Temple and Schur bounds for Cu₄Ni₂ as a face-sharing double cubane

Sites 1, 2 are Ni²⁺ (s = 1); sites 3, 4, 5, 6 are Cu²⁺ (s = 1/2). H = Σ J Sᵢ·Sⱼ over 11 bonds (model values, cm⁻¹):
J = 60 on 1–3, 1–4, 1–6, 2–3, 2–4, 2–5, 2–6
J = 50 on 1–5
J = 12 on 1–2
J = −10 on 3–4, 5–6
Bound E(S), the lowest energy of total spin S, and find the ground state's spin.

Bounds are rounded outwards (lower ones down, upper ones up), and the squared elements w and the terms of Schur's sum are rounded up. Errors and differences come from the printed numbers.

With S(…) summing spins, H is H₀ = 12 S₁·S₂ − 10 S₃·S₄ − 10 S₅·S₆ + 60 S(1,2)·S(3,4,5,6) plus V = −10 S₁·S₅. If S(1,2), S(3,4), S(5,6) and S(3,4,5,6) have spins a, b, c and d, H₀ has Kambe's levels ε = −24 a(a+1) − 5 b(b+1) − 5 c(c+1) − 30 d(d+1) + 30 S(S+1) − 9. Also −10 S₁·S₅ ≥ −10×1×(1/2) = −5.

By Weyl, a sector's nth level is at least its nth ε − 5; ρ is this bound for n = 2. Its first Kambe state has ⟨H⟩ = η ≥ E, where each bond of V adds J × projection factors × the dot product of the groups it joins. V's squared elements w to other states follow from 6j symbols, and only nonzero ones are listed. Temple gives E ≥ η − Σw/(ρ − η) if η < ρ. The Schur complement gives E ≥ L if L < ρ and Σ w/(ε − 5 − L) ≤ η − L.

S = 0, 6 multiplets: (a, b, c, d) = (2, 1, 1, 2) at ε = −353, (1, 1, 1, 1) at −137, (1, 0, 1, 1) at −127, (1, 1, 0, 1) at −127, …
  η = −353 − 10×(1/2)×(1/4)×(−6) = −345.5, and ρ = −142.
  To (1, 1, 1, 1) at −137: w = 10²×5/48 < 10.417
  To (1, 1, 0, 1) at −127: w = 10²×5/24 < 20.834
  Temple: E ≥ −345.5 − 31.251/203.5 ≥ −345.6536.
  Schur: L = −345.6487 works, as 10.417/203.6487 + 20.834/213.6487 ≤ 0.05116 + 0.09752 = 0.14868 ≤ 0.1487.

S = 1, 13 multiplets: (a, b, c, d) = (2, 1, 1, 2) at ε = −293, (1, 1, 1, 2) at −197, (2, 1, 1, 1) at −173, (2, 0, 1, 1) at −163, …
  η = −293 − 10×(1/2)×(1/4)×(−5) = −286.75, and ρ = −202.
  To (1, 1, 1, 2) at −197: w = 10²×3/64 = 4.6875
  To (2, 1, 1, 1) at −173: w = 10²×3/64 = 4.6875
  To (2, 1, 0, 1) at −163: w = 10²×3/32 = 9.375
  To (1, 1, 1, 1) at −77: w = 10²×5/64 = 7.8125
  To (1, 1, 0, 1) at −67: w = 10²×5/32 = 15.625
  Temple: E ≥ −286.75 − 42.1875/84.75 ≥ −287.248.
  Schur: L = −287.038 works, as 4.6875/85.038 + 4.6875/109.038 + 9.375/119.038 + 7.8125/205.038 + 15.625/215.038 ≤ 0.0552 + 0.043 + 0.0788 + 0.0382 + 0.0727 = 0.2879 ≤ 0.288.

Diagonalization certifies −345.646913 ≤ E(0) ≤ −345.646912. Errors from that upper end, relative to η − E ≈ −345.5 + 345.646912 = 0.146912, with Schur and Ritz keeping the lowest Kambe states exactly:
  Weyl: ≥ −358 (8408%)
  Temple: ≥ −345.6536 (4.6%)
  1 state: ≥ −345.6487 (1.2%), ≤ −345.5 (100%)
  2 states: ≥ −345.6493 (1.6%), ≤ −345.549 (67%)
  4 states: ≥ −345.646913 (<0.01%), ≤ −345.646912 (<0.01%)
Schur's bound holds at every size, but need not rise with it.

For other spins Weyl gives E(2) ≥ −178 from (2, 1, 1, 2), E(3) ≥ 2 from (2, 1, 1, 2), E(4) ≥ 242 from (2, 1, 1, 2). So S = 0 is lowest, by between −287.038 + 345.646912 = 58.608912 and −286.75 + 345.646913 = 58.896913 cm⁻¹.